How low can the lattice energy of rigid-ion MnZn₂N₂ be, over all crystal structures?

Ions are modelled as classical hard spheres with central point charges: Mn²⁺ of radius 0.85 Å, Zn²⁺ of radius 0.6 Å and N³⁻ of radius 1.45 Å. Two ions that don't overlap have the energy Z_i Z_j/r, with r in Å, so the unit is e²/(4πε₀ Å), about 14.4 eV. The radii only define a model, which needn't reproduce a real compound. Bound E₀, the infimum of the Ewald energy per formula unit over all periodic arrangements with the composition MnZn₂N₂, at any density and with any cell.

Bounds are rounded outwards (lower ones down, upper ones up), and the separate crystals' energies up. Gaps come from the printed bounds, as does the final percentage saved, which is rounded up.

Onsager spreads each charge over its ion's surface. By Newton's theorem no pair energy changes, and the total with the self-energies Z²/(2R) is a nonnegative field energy. So E₀ ≥ −(4/0.85 + 8/0.6 + 18/1.45)/2 ≈ −(4.7059 + 13.3333 + 12.4138)/2 ≥ −15.23. Shells of like sign may overlap, since that only lowers their repulsion. So the cations' shells can grow by δ if the anions' shrink by δ. The best δ solves 4/(0.85 + δ)² + 8/(0.6 + δ)² = 18/(1.45 − δ)², and δ = 0.29 gives E₀ ≥ −(4/1.14 + 8/0.89 + 18/1.16)/2 ≈ −(3.5088 + 8.9888 + 15.5172)/2 ≥ −14.01.

The contact distances are Mn–Mn 1.7, Mn–Zn 1.45, Mn–N 2.3, Zn–Zn 1.2, Zn–N 2.05, N–N 2.9, and the radius ratios are 0.59 and 0.41. Each structure type (or its antitype) below has its free parameters tuned within a range and is shrunk until ions touch. Only the nearest shells are listed.
type | N around Mn | N around Zn | touching, to 0.5% | volume (Å³) | E, at most
La₂O₂S (c/a = 1.4) | 6 at 2.31, 12 at 4.16–4.19 | 4 at 2.05, 1 at 2.79 | Mn–N, Zn–N | 50.1 | −11.932
The first is P-3m1 with a = 3.458 and c/a = 1.4, N at (1/3, 2/3, 0.24), Zn at (1/3, 2/3, 0.664), Mn at (0, 0, 0). Separate crystals, (1/3) Mn₃N₂ (corundum type, −10.881 each) + (2/3) Zn₃N₂ (corundum type, −12.201 each), give −11.761.
The La₂O₂S type lies 2.078 above the better smearing bound. No shells overlap in it, so all of that is field energy.

More generally, replace each pair energy by a smooth h_ij(r) that is no larger beyond contact. If the matrix of Fourier transforms ĥ_ij(k) is positive semidefinite, the sum of h over all pairs and self-pairs is a sum of squares over k, so E₀ ≥ −[h_MnMn(0) + 2h_ZnZn(0) + 2h_NN(0)]/2. A semidefinite program takes h_ij as a Gaussian-smoothed pair energy plus a polynomial in r² times a Gaussian, and interval arithmetic verifies it. Its dual is the relaxed optimum, a set of neighbour shells (uncertified, and counted only above 0.02 neighbours) that no crystal need have. Gaps are relative to the best lattice energy found.
method | N touching Mn | N touching Zn | h_MnMn(0), h_ZnZn(0), h_NN(0) | lower bound | gap | seconds (per Gaussian width)
ionic radii | – | – | 4.706, 6.667, 6.207 | −15.23 | 28% | –
shifted radii | – | – | 3.509, 4.494, 7.759 | −14.01 | 17% | –
degree 3 | 4.97 | 7.39 | 3.112, 3.962, 7.245 | −12.763 | 7.0% | 1.6
degree 7 | 5.11 | 6.64 | 3.103, 3.968, 7.020 | −12.540 | 5.1% | 1.7
degree 15 | 5.09 | 6.53 | 3.103, 3.974, 6.992 | −12.518 | 4.9% | 3.6
degree 23 | 5.09 | 6.53 | 3.1031, 3.9735, 6.9922 | −12.518 | 4.9% | 7.5
So −12.518 ≤ E₀ ≤ −11.932.

nearest shells | relaxed optimum | La₂O₂S type
Mn around Mn | 2.21 at 4.27, 9.63 at 5.10 | 6 at 3.46, 2 at 4.84
Zn around Mn | 7.25 at 2.66, 11.7 at 3.96 | 6 at 2.58, 6 at 3.78
N around Mn | 5.09 at 2.30, 13.7 at 4.24 | 6 at 2.31, 12 at 4.16–4.19
Zn around Zn | 6.73 at 2.34, 13.5 at 3.66 | 3 at 2.55, 6 at 3.46
N around Zn | 6.53 at 2.05, 17.7 at 3.92 | 4 at 2.05, 1 at 2.79
N around N | 11.4 at 2.98, 8.84 at 4.23 | 3 at 3.06, 3 at 3.21
Without the hard cores between like charges, the gap grows by less than a hundredth of itself.

So forming MnZn₂N₂ from the separate crystals above can save at most 6.5% of their lattice energy.